Order of two Bloch levels at Γ in a face-centred cubic lattice with space group Fm3̄c

A particle in the infinite continuum has H = −∇² + V, with

V = −15 C₁
C₁ = cos 5x cos 3y cos z − cos 5x cos y cos 3z + cyclic

Lengths are in units of a/2π and energies of (2πħ/a)²/2m, for a cube of side a. Reciprocal vectors G = (h, j, l) have integer entries that are all even or all odd, and |G|² = h² + j² + l².

At Bloch vector k = (0, 0, 0), sector A is odd under (x, y, z) → (−y, −x + π, z), (−x, y, z) and (x, z, y + π). Sector B is even under (x, y, −z), and odd under (−x, y, z) and (x + π, −z, −y). Bound their lowest levels, E_A and E_B, and Δ = E_B − E_A. “+ cyclic” adds the two images, under x → y → z → x, of all the terms before it in its sum.

Bounds are rounded outwards (lower ones down, upper ones up), and each term in a sum's upper bound is rounded up. Percentages, and bounds on Δ for this V, come from the printed numbers.

Term by term V ≥ −(15×6) = −90, and subdividing the cell proves V ≥ v = −44.7.

Sector A has symmetrized waves of kinetic energy 3, 11, 19, …, of which two are needed.

function | kinetic energy t | mean square
f₁ = sin x sin y sin z | 3 | 1/8
f₂ = sin 6x sin 4y sin 2z − sin 6x sin 2y sin 4z + cyclic | 56 | 3/4

C₁f₁ = (1/8) f₂
Vf₁ = −1.875 f₂

So f₁ has energy θ = 3, and squared couplings (after normalization) w₂ = 1.875²×6 = 21.09375. Orthogonal to f₁, H ≥ t + v ≥ 11 − 44.7 = −33.7. By the Schur complement, any E below −33.7 with Σ w/(t + v − E) ≤ θ − E is a lower bound. At E = −33.71 the sum is 21.09375/45.01 ≤ 0.469, and θ − E = 36.71, so E_A ≥ −33.71. Temple's inequality gives nothing from f₁, since −33.7, the bound on the sector's second level, doesn't exceed θ. V averages 0 in f₂, so f₁ + u f₂ has energy (3 − 22.5 u + 336 u²)/(1 + 6 u²), and u = 0.035 gives E_A ≤ 2.61.

Sector B starts at t = 3, 8, 11, …, of which 14 are needed.

function | t | mean square
g₁ = sin x cos y cos z | 3 | 1/8
g₂ = sin 4x cos 2y − sin 4x cos 2z | 20 | 1/2
g₃ = sin 2x cos 4y − sin 2x cos 4z | 20 | 1/2
g₄ = sin 2x cos 4y cos 2z − sin 2x cos 2y cos 4z | 24 | 1/4
g₅ = sin 4x cos 4y − sin 4x cos 4z | 32 | 1/2
g₆ = sin 4x cos 4y cos 2z − sin 4x cos 2y cos 4z | 36 | 1/4
g₇ = sin 6x cos 2y − sin 6x cos 2z | 40 | 1/2
g₈ = sin 2x cos 6y − sin 2x cos 6z | 40 | 1/2
g₉ = sin 2x cos 6y cos 2z − sin 2x cos 2y cos 6z | 44 | 1/4
g₁₀ = sin 6x cos 4y − sin 6x cos 4z | 52 | 1/2
g₁₁ = sin 4x cos 6y − sin 4x cos 6z | 52 | 1/2
g₁₂ = sin 6x cos 4y cos 2z − sin 6x cos 2y cos 4z | 56 | 1/4
g₁₃ = sin 4x cos 6y cos 2z − sin 4x cos 2y cos 6z | 56 | 1/4
g₁₄ = sin 2x cos 6y cos 4z − sin 2x cos 4y cos 6z | 56 | 1/4

C₁g₁ = −(1/8) g₂ + (1/8) g₃ + (1/4) g₄ − (1/4) g₅ − (1/4) g₆ + (1/8) g₇ + (1/8) g₈ + (1/4) g₉ + (1/8) g₁₀ − (1/8) g₁₁ + (1/8) g₁₂ − (1/8) g₁₃ + (1/8) g₁₄
Vg₁ = 1.875 g₂ − 1.875 g₃ − 3.75 g₄ + 3.75 g₅ + 3.75 g₆ − 1.875 g₇ − 1.875 g₈ − 3.75 g₉ − 1.875 g₁₀ + 1.875 g₁₁ − 1.875 g₁₂ + 1.875 g₁₃ − 1.875 g₁₄

Here θ = 3, and w₂ = 1.875²×4 = 14.0625, w₃ = 1.875²×4 = 14.0625, w₄ = 3.75²×2 = 28.125, w₅ = 3.75²×4 = 56.25, w₆ = 3.75²×2 = 28.125, w₇ = 1.875²×4 = 14.0625, w₈ = 1.875²×4 = 14.0625, w₉ = 3.75²×2 = 28.125, w₁₀ = 1.875²×4 = 14.0625, w₁₁ = 1.875²×4 = 14.0625, w₁₂ = 1.875²×2 = 7.03125, w₁₃ = 1.875²×2 = 7.03125 and w₁₄ = 1.875²×2 = 7.03125. E must stay below 8 − 44.7 = −36.7. At E = −36.71 the sum is 28.125/12.01 + 28.125/16.01 + 56.25/24.01 + 28.125/28.01 + 28.125/32.01 + 28.125/36.01 + 28.125/44.01 + 21.09375/48.01 ≤ 2.342 + 1.757 + 2.343 + 1.005 + 0.879 + 0.782 + 0.640 + 0.440 = 10.188, and θ − E = 39.71, so E_B ≥ −36.71. Temple fails, as −36.7 ≤ θ. V averages 0 in g₅, so g₁ + u g₅ has energy (3 + 30 u + 128 u²)/(1 + 4 u²), and u = −0.12 gives E_B ≤ 1.18.

So far −39.32 ≤ Δ ≤ 34.89, which leaves the order open. Now let P project on a sector's n functions of least kinetic energy, listed above or not. Ritz's upper bound ignores the rest. Schur's lower bound keeps the couplings to them, but lowers V to −44.7 among them. Aronszajn's lowers W = V + 44.7 ≥ 0 to WP(PWP)⁻¹PW, and also bounds the second level, which Temple's inequality needs.

sector | n | Ritz (upper) | Schur | Aronszajn | Temple | (upper − best lower)/splitting | time
A | 1 | 3.00 | −33.71 | −33.71 | no bound | 439% | 5 ms
A | 3 | 3.00 | −17.71 | −17.71 | no bound | 248% | 3 ms
A | 7 | 3.00 | −1.31 | −0.18 | −4.39 | 38% | 5 ms
A | 17 | 2.492 | 2.453 | 2.456 | 2.142 | 0.43% | 5 ms
A | 38 | 2.4729 | 2.4669 | 2.4670 | 2.3712 | 0.071% | 8 ms
A | 85 | 2.468490 | 2.468447 | 2.468448 | 2.467022 | 0.00050% | 20 ms
B | 1 | 3.00 | −36.71 | −36.71 | no bound | 475% | 5 ms
B | 4 | 3.00 | −26.99 | −25.88 | no bound | 345% | 4 ms
B | 9 | 0.22 | −22.84 | −19.41 | no bound | 235% | 6 ms
B | 21 | −3.22 | −11.25 | −9.53 | no bound | 75% | 9 ms
B | 47 | −5.35 | −6.29 | −6.16 | −65.73 | 9.7% | 15 ms
B | 106 | −5.850 | −5.917 | −5.912 | −10.403 | 0.74% | 47 ms
B | 238 | −5.8977 | −5.8990 | −5.8989 | −6.0476 | 0.014% | 0.3 s

Hence −8.367390 ≤ Δ ≤ −8.366148, and B is lower.

First-order perturbation theory gives Δ = 0, missing the splitting. Second order gives 3 − 21.09375/53 ≈ 2.602 for A, which is provably too high, by about 1.6% of |Δ|. For B it gives 3 − 28.125/17 − 28.125/21 − 56.25/29 − 28.125/33 − 28.125/37 − 28.125/41 − 28.125/49 − 21.09375/53 ≈ −5.204, which is provably too high, by about 8.3% of |Δ|.

With λV in place of V, the two unrounded second-order sums predict Δ ≈ −7.806 λ².

λ | predicted | certified Δ
−1 | −7.81 | [−8.37, −8.36]
0.25 | −0.488 | [−0.494, −0.493]
0.5 | −1.95 | [−2.04, −2.03]
1 | −7.81 | [−8.37, −8.36]
2 | −31.2 | [−26.1, −26.0]
4 | −125 | [−46.3, −45.8]